Ten strictly correlated electrons in a power-law cloud with a super-Gaussian core

In continuous three-dimensional space, ten electrons have a density ρ that is the sum of a part ∝ exp(−r³), holding 1, and a part ∝ (1 + r²/100)⁻⁴, holding 9. Pairs at distance d repel with w = 1/d. V is the least mean repulsion of any plan, a joint distribution of the 10 positions with density ρ.

Bounds on V are rounded outwards (lower ones down, upper ones up), and percentages come from the printed numbers unless stated otherwise.

A first bound uses only ∫r²ρ ≈ 1·0.903 + 9·100 ≈ 901. As Σ_{i<j} d² = 10Σ|r_i|² − |Σr_i|², the mean d² of the 45 pairs is at most (2/9)·901 ≈ 200, and since w is falling and convex in d², V is at least 45 times w at that d²: V ≥ 3.18.

Upper bounds. The mean number N(r) within r is 1, 2, … at r = 1.37, 3.51, 4.72, 5.77, 6.82, 7.97, 9.33, 11.2, 14.3. Cut ρ into 2000 thin shells of equal weight, deal them into 200 equally likely configurations, optimize each one's angles and rotate it at random. Placing electrons at N(r) = t, 1 + t, 2 + t, … for 0 < t < 1 gives V ≤ 4.6249, the zigzag t, 2 − t, 2 + t, 4 − t, 4 + t, … gives 4.5881, and annealing the deal gives 4.5861 (6 s).

Lower bounds. Suppose w ≥ g = u(r) + u(r′) + Σ_{l≤L} K_l(r, r′) P_l(cos θ) at all radii and mutual angles θ, where each kernel K_l is positive semidefinite. Summed over all pairs and self-pairs, its term is a sum of squared multipole moments, which average at least those of ρ (zero for l > 0). So V ≥ 9∫ρu + ½∬ρρK₀ − ½Σ∫ρK_l(r, r). A semidefinite program finds g in 18 radial splines, and interval arithmetic checks it everywhere, lowering it slightly where needed. Gaps to the best plan are relative to its repulsion:
L | unknowns | V ≥ | gap | time | g at r = r′ = 6.8
0 | 171 | 3.7147 | 19% | 4 s | 0.0735
1 | 342 | 4.4823 | 2.3% | 6 s | 0.1029 + 0.0402 cos θ
2 | 513 | 4.5684 | 0.39% | 11 s | 0.1118 + 0.0540 cos θ + 0.0157 P₂
3 | 684 | 4.5785 | 0.17% | 11 s | 0.1156 + 0.0606 cos θ + 0.0234 P₂ + 0.0051 P₃
4 | 855 | 4.5786 | 0.16% | 13 s | 0.1156 + 0.0605 cos θ + 0.0233 P₂ + 0.0050 P₃
Terms of g under 0.00005 in size are left out.

So 4.5786 ≤ V ≤ 4.5861. What follows is uncertified. In the best plan, multipole fluctuations account for 3% of the unrounded gap (l = 0), 7% (l = 1), 10% (l = 2) and 13% (l = 3). The rest is any other l, w − g on the plan's pairs, and discretization.

The bound's derivative approximates the Kantorovich potential v = δV/δρ; a trap −v would balance the repulsion. The last three columns are averages over the best plan, for an electron at r and for the count within r:
r | N(r) | ρ | v − v(22) | r² × outward force | distance to nearest neighbour | count's variance
0.6 | 0.20 | 0.20 | 1.30 | 0.03 | 3.8 | 0.16
0.95 | 0.60 | 0.11 | 1.27 | 0.09 | 3.4 | 0.24
2.8 | 1.56 | 0.0054 | 1.02 | 1.05 | 3.5 | 0.25
4.2 | 2.54 | 0.0038 | 0.842 | 2.02 | 4.4 | 0.33
5.3 | 3.54 | 0.0027 | 0.725 | 2.76 | 5.4 | 0.66
6.3 | 4.51 | 0.0019 | 0.633 | 3.42 | 6.2 | 0.27
7.4 | 5.52 | 0.0013 | 0.545 | 4.13 | 7.0 | 0.31
8.6 | 6.49 | 0.00080 | 0.461 | 4.84 | 7.7 | 0.41
10 | 7.41 | 0.00046 | 0.376 | 5.57 | 8.7 | 0.38
12 | 8.35 | 0.00021 | 0.277 | 6.36 | 10 | 0.58
17 | 9.45 | 3.2×10⁻⁵ | 0.106 | 7.60 | 13 | 0.26
22 | 9.79 | 6.3×10⁻⁶ | 0 | 8.23 | 17 | 0.17

How closely the rounded series for g follow w at r = r′ = 6.8:
θ | w | L = 1 | L = 2 | L = 4
15° | 0.5633 | 0.1417 | 0.1781 | 0.1990
30° | 0.2841 | 0.1377 | 0.1684 | 0.1842
45° | 0.1921 | 0.1313 | 0.1539 | 0.1633
60° | 0.1471 | 0.1230 | 0.1368 | 0.1408
75° | 0.1208 | 0.1133 | 0.1195 | 0.1202
90° | 0.1040 | 0.1029 | 0.1040 | 0.1040
105° | 0.0927 | 0.0925 | 0.0916 | 0.0924
120° | 0.0849 | 0.0828 | 0.0828 | 0.0846
150° | 0.0761 | 0.0681 | 0.0748 | 0.0761
180° | 0.0735 | 0.0627 | 0.0735 | 0.0734

Each program's dual is a relaxed pair distribution. In any plan 10 + 2⟨Σ_{i<j} P_l(cos θ)⟩ is a mean square, but these distributions need to keep it nonnegative only for l ≤ L:
l | L = 1 | L = 2 | L = 4 | plan
1 | 0.1 | 0.3 | 0.3 | 0.3
2 | −26 | 2.5 | 2.0 | 1.7
3 | 18 | −14 | 2.2 | 4
4 | 34 | 40 | 20 | 22
5 | −2.2 | −5 | 16 | 9
6 | 0.2 | 21 | 4 | 7

Some of the plan's configurations, as radii and angles from the outermost, with their repulsion before rounding:
14 at 0°, 13 at 102°, 12 at 96°, 8.7 at 145°, 7.2 at 69°, 6.2 at 107°, 4.3 at 74°, 3.9 at 38°, 3.6 at 136°, 0.47 at 96°: repulsion 4.61
15 at 0°, 12 at 100°, 12 at 99°, 8.4 at 158°, 8.2 at 75°, 6.0 at 95°, 5.0 at 84°, 3.8 at 27°, 3.0 at 130°, 0.70 at 88°: repulsion 4.63
15 at 0°, 14 at 112°, 11 at 83°, 8.0 at 130°, 7.6 at 74°, 6.7 at 136°, 5.4 at 57°, 3.4 at 116°, 2.9 at 41°, 0.87 at 117°: repulsion 4.63
21 at 0°, 11 at 93°, 10 at 115°, 9.0 at 78°, 7.0 at 112°, 6.5 at 150°, 5.7 at 37°, 4.2 at 55°, 2.2 at 108°, 1.0 at 89°: repulsion 4.57
17 at 0°, 17 at 113°, 9.0 at 93°, 8.2 at 90°, 7.6 at 123°, 5.6 at 42°, 5.5 at 157°, 5.3 at 56°, 1.6 at 94°, 1.2 at 89°: repulsion 4.56